Bound states of a waveguide link with two leads

· · ← A · · · · ·
· · · B · · · · ·
· · C D E · · · ·
· · · · F G H I ·
· J K L M · · N →
O P · Q · · · · ·

A to Q are unit squares. Each arrow continues its row or column to infinity. With hard walls, bound the eigenvalues λₙ of −∇² below the continuum.

Bounds are rounded outwards (lower ones down, upper ones up). Gaps and binding energies come from the printed numbers.

The leads are 1 wide, so the continuum's edge is π² = 9.869604. Hersch's method gives each shared border its own number p, and adds p∫ψ² over that border to the energy on one side and −p∫ψ² on the other, which changes nothing in total. Each piece then separates into intervals with these Robin coefficients at their ends (∞ at walls), and λ₁ is at least the lowest piece's level. The table gives each interval's two coefficients and its ground state, with rounded constants and coordinates measured within the piece, and adds up the exact levels, each rounded down.

piece | x ends: ground state | y ends: ground state | level ≥
A | (2.07, ∞): sin(2.30(1−x)) | (−0.9, ∞): sin(0.542(1−y)) | 5.30 + 0.29 = 5.59
B | (∞, ∞): sin(πx) | (−2, 0.9): cosh(2.03(1−y) + 0.48) | 9.86 − 4.11 = 5.75
C | (∞, −2.1): sinh(2.03x) | (∞, ∞): sin(πy) | −4.12 + 9.86 = 5.74
D | (2.1, −0.5): sin(0.596x + 0.28) | (∞, 2): sin(2.29y) | 0.35 + 5.23 = 5.58
E | (0.5, ∞): sin(1.84(1−x)) | (−0.1, ∞): sin(1.50(1−y)) | 3.37 + 2.26 = 5.63
F | (∞, 2): sin(2.29x) | (0.2, 0.1): cos(0.539y − 0.36) | 5.23 + 0.29 = 5.52
G | (−2, 2): exp(−2x) | (∞, ∞): sin(πy) | −4.00 + 9.86 = 5.86
H | (−2, 0.4): cosh(2.05(1−x) + 0.20) | (∞, ∞): sin(πy) | −4.19 + 9.86 = 5.67
I | (−0.4, ∞): sin(1.26(1−x)) | (0.9, ∞): sin(1.99(1−y)) | 1.59 + 3.97 = 5.56
J | (∞, −0.4): sin(1.26x) | (0.9, ∞): sin(1.99(1−y)) | 1.59 + 3.97 = 5.56
K | (0.4, −2): cosh(2.05x + 0.20) | (∞, ∞): sin(πy) | −4.19 + 9.86 = 5.67
L | (2, −0.6): sin(0.369x + 0.18) | (2.1, ∞): sin(2.31(1−y)) | 0.13 + 5.33 = 5.46
M | (0.6, ∞): sin(1.88(1−x)) | (∞, −0.2): sin(1.43y) | 3.53 + 2.05 = 5.58
N | (∞, 2.07): sin(2.30x) | (∞, −0.9): sin(0.542y) | 5.30 + 0.29 = 5.59
O | (∞, −2.1): sinh(2.03x) | (∞, ∞): sin(πy) | −4.12 + 9.86 = 5.74
P | (2.1, ∞): sin(2.31(1−x)) | (∞, −0.9): sin(0.542y) | 5.33 + 0.29 = 5.62
Q | (∞, ∞): sin(πx) | (∞, −2.1): sinh(2.03y) | 9.86 − 4.12 = 5.74

The leads at A and N, with p = −2.07, have π² − 2.07² ≥ 5.58. So λ₁ ≥ 5.46.

Cutting off a lead 1.5 widths down with a Robin wall of coefficient κ leaves a tail that costs at least its threshold minus κ². So λₙ is at least the smaller of that and the cut region's n-th level, which finite elements bound by Lehmann–Goerisch. The same functions, with tails that decay at the rate κ, give upper bounds. Binding is the edge minus the upper bound.

n | κ | lower | upper | binding/edge | gap/binding
1 | 1.67 | 7.07735 | 7.07747 | 28.3% | 0.0043%
2 | 1.46 | 7.73488 | 7.73501 | 21.6% | 0.0061%
3 | 1.214 | 8.39527 | 8.39543 | 14.9% | 0.011%
4 | 1.154 | 8.53645 | 8.53663 | 13.5% | 0.014%
5 | 1.047 | 8.77242 | 8.77263 | 11.1% | 0.019%
6 | 0.6646 | 9.42748 | 9.42773 | 4.48% | 0.057%

Neumann cuts at the arrows' tails leave level 7 at or above 10.90, so exactly six levels lie below the edge. The maps give the trial probabilities in percent (uncertified), with the sign of ψ, or ± where both signs matter.

n = 1, with under 1% in the leads:
 ·  ·  · <1  ·  ·  ·  ·
 ·  ·  ·  3  ·  ·  ·  ·
 ·  ·  1 13 15  ·  ·  ·
 ·  ·  ·  · 33  6 <1 <1
 · <1  1 12 14  ·  · <1
<1 <1  ·  2  ·  ·  ·  ·

n = 2, with under 1% in the leads:
  ·   ·   ·  +1   ·   ·   ·   ·
  ·   ·   ·  +8   ·   ·   ·   ·
  ·   ·  +3 +28  +8   ·   ·   ·
  ·   ·   ·   ·  ±1  <1  <1  <1
  ·  −2  −5 −28  −9   ·   ·  <1
 <1  −1   ·  −6   ·   ·   ·   ·

n = 3, with 2% in the leads:
  ·   ·   ·  −2   ·   ·   ·   ·
  ·   ·   ·  −6   ·   ·   ·   ·
  ·   ·  −2 −12  ±1   ·   ·   ·
  ·   ·   ·   · +15  +7  +3  +5
  · −10  −8 −10  ±1   ·   ·  +5
 −1  −8   ·  −2   ·   ·   ·   ·

n = 4, with 11% in the leads (rounding makes the sum 99%):
  ·   ·   ·  <1   ·   ·   ·   ·
  ·   ·   ·  +1   ·   ·   ·   ·
  ·   ·  <1  +1  <1   ·   ·   ·
  ·   ·   ·   ·  −2  <1  +8 +32
  ·  +4  +2  <1  <1   ·   · +33
 +1  +4   ·  <1   ·   ·   ·   ·

n = 5, with 1% in the leads:
  ·   ·   ·  −2   ·   ·   ·   ·
  ·   ·   ·  −2   ·   ·   ·   ·
  ·   ·  <1  −3  +1   ·   ·   ·
  ·   ·   ·   ·  +7  +3  <1  −1
  · +25  ±4 −12  ±1   ·   ·  −1
 +6 +28   ·  −3   ·   ·   ·   ·

n = 6, with 36% in the leads:
  ·   ·   · +42   ·   ·   ·   ·
  ·   ·   ·  +9   ·   ·   ·   ·
  ·   ·  −1  −6  −2   ·   ·   ·
  ·   ·   ·   ·  +2  +1  <1  <1
  ·  <1  <1  −1  <1   ·   ·  <1
 <1  <1   ·  <1   ·   ·   ·   ·